Onsager's lower bound for W⁶³⁺

W⁶³⁺ (sodium-like tungsten) has 11 electrons and a fixed nucleus, with H = Σᵢ(−½∇ᵢ² − 74/rᵢ) + W (continuum, nonrelativistic, atomic units), where W sums 1/rᵢⱼ over 55 pairs. Bound its lowest energy E by replacing W with a one-electron potential.

Bounds are rounded outwards (lower ones down, upper ones up). Gaps and percentages come from the printed numbers.

The Hartree–Fock determinant [Ne] 3s ²S gives E ≤ −10561. Its repulsion, 676, is a spherical Hartree energy of 804 less X = 128 for exchange and self-interaction. Dropping W leaves hydrogenic shells with 2, 8 and 1 electrons, so E ≥ −74²(2/2 + 8/8 + 1/18) ≥ −11257.

Smear each electron into a unit cloud ∝ exp(−|x − xᵢ|²/s²). By Newton's theorem two clouds repel by at most 1/rᵢⱼ, and the 11 clouds minus any screening charge σ have positive Coulomb energy, a square that we drop. If σ is a sum of Gaussians with charges q and radii a,

W ≥ Σᵢu(rᵢ) − D,  u(r) = Σq erf(r/√(a² + s²))/r − 1/(√(2π)s),  D = ΣΣqq′/√(π(a² + a′²)).

The electrons are now independent, so E is at least the sum of the 11 lowest levels of −½∇² − 74/r + u, less D. One Gaussian, with q = 10.3, a = 0.062 and s = 0.029, makes u = 10.3 erf(r/√0.004685)/r − 1/(0.029√(2π)) and D = 10.3²/(0.062√(2π)) ≤ 682.65. Sturm counts bound the levels from below, per electron: 1s² −2588.09, 2s² −582.88, 2p⁶ −571.45, 3s −255.53, so E ≥ −10026.17 − 682.65 ≥ −10709.

Mean radii run from 0.020 to 0.20, so let each electron take, at each r, the allowed s that makes u largest. Each row refits the parameters (the first four rows start from the later ones), and its gap is measured from −10561.

Gaussians in σ | total charge | allowed widths | E ≥ | gap | gap/X | seconds
1 | 10.3 | 0.029 | −10709 | 148 | 1.16 | 0.6
3 | 11 | 0.028 | −10705 | 144 | 1.13 | 0.6
3 | 10.9 | 0.02, 0.041 | −10685 | 124 | 0.969 | 0.4
3 | 11 | 0.018, 0.03, 0.055 | −10678 | 117 | 0.914 | 0.5
1 | 9.9 | all | −10684 | 123 | 0.961 | 0.4
2 | 10.6 | all | −10671 | 110 | 0.859 | 0.6
3 | 10.9 | all | −10671 | 110 | 0.859 | 2

Of the first row's gap, more Gaussians alone remove 2.7%, free widths alone 17%, and both 26%.

With the single width 0.028, (q, a) = (1.7, 0.032), (7.5, 0.066), (1.8, 0.15) gives D ≤ 696.27 and, per electron, the lower bounds 1s² −2583.58, 2s² −582.17, 2p⁶ −570.62, 3s −253.48, so E ≥ −10008.70 − 696.27 ≥ −10705.

The last row's (q, a) = (1.7, 0.02), (6.1, 0.059), (3.1, 0.13) gives D ≤ 721.25 (the unrounded sum of self-energies near 57.6, 252, 29.5 and cross terms near 188, 45.2, 149). At a few radii, with one term for each Gaussian and the smeared electron's self-energy last, adding the terms as rounded:

r | best s | u(r) | screened charge 74 − ru
0.01 | 0.014 | 74 + 112 + 27 − 28 = 185 | 72.2
0.02 | 0.016 | 62 + 109 + 26 − 25 = 172 | 70.6
0.05 | 0.027 | 32.8 + 88.4 + 25.2 − 14.8 = 131.6 | 67.4
0.1 | 0.047 | 16.9 + 57.3 + 21.5 − 8.5 = 87.2 | 65.3
0.2 | 0.098 | 8.5 + 30.1 + 14.2 − 4.1 = 48.7 | 64.3
0.5 | 0.26 | 3.38 + 12.10 + 6.11 − 1.53 = 20.06 | 64.0

Its lowest levels, beside those of the bare nucleus:

subshell | electrons | −74²/2n² | level ≥ | running sum
1s | 2 | −2738 | −2566.83 | −5133.66
2s | 2 | −685 | −579.79 | −6293.24
2p | 6 | −685 | −568.33 | −9703.22
3s | 1 | −304 | −245.57 | −9948.79

So E ≥ −9948.79 − 721.25 ≥ −10671, and the gap of 110 is 1.0% of the upper bound's size and 16% of the repulsion. Deleting each Gaussian in turn, without refitting, costs 50, 248 and 30.

Evaluating each step in the determinant splits the gap (uncertified):

source | first row | last row
smearing | 76.5 | 51.5
square: clouds about their mean | 66.3 | 56.6
square: that mean minus σ | 3.9 | 0.1
the rest: orbital relaxation, mesh and rounding | 1.3 | 1.8

The hole energy, u minus the potential of σ, stands in for exchange. Per electron:

orbital | ⟨r⟩ | s there | exchange | hole energy | ratio
1s | 0.020 | 0.016 | −25.5 | −38.3 | 1.5
2s | 0.085 | 0.040 | −9.35 | −16.3 | 1.7
2p | 0.072 | 0.035 | −9.21 | −18.7 | 2.0
3s | 0.20 | 0.098 | −3.00 | −7.11 | 2.4

Summed over the determinant's electrons, hole energies overshoot exchange by 26, 71 and 4.1 in shells n = 1, 2 and 3. The gap is 45% of the 3s orbital's binding energy, 243.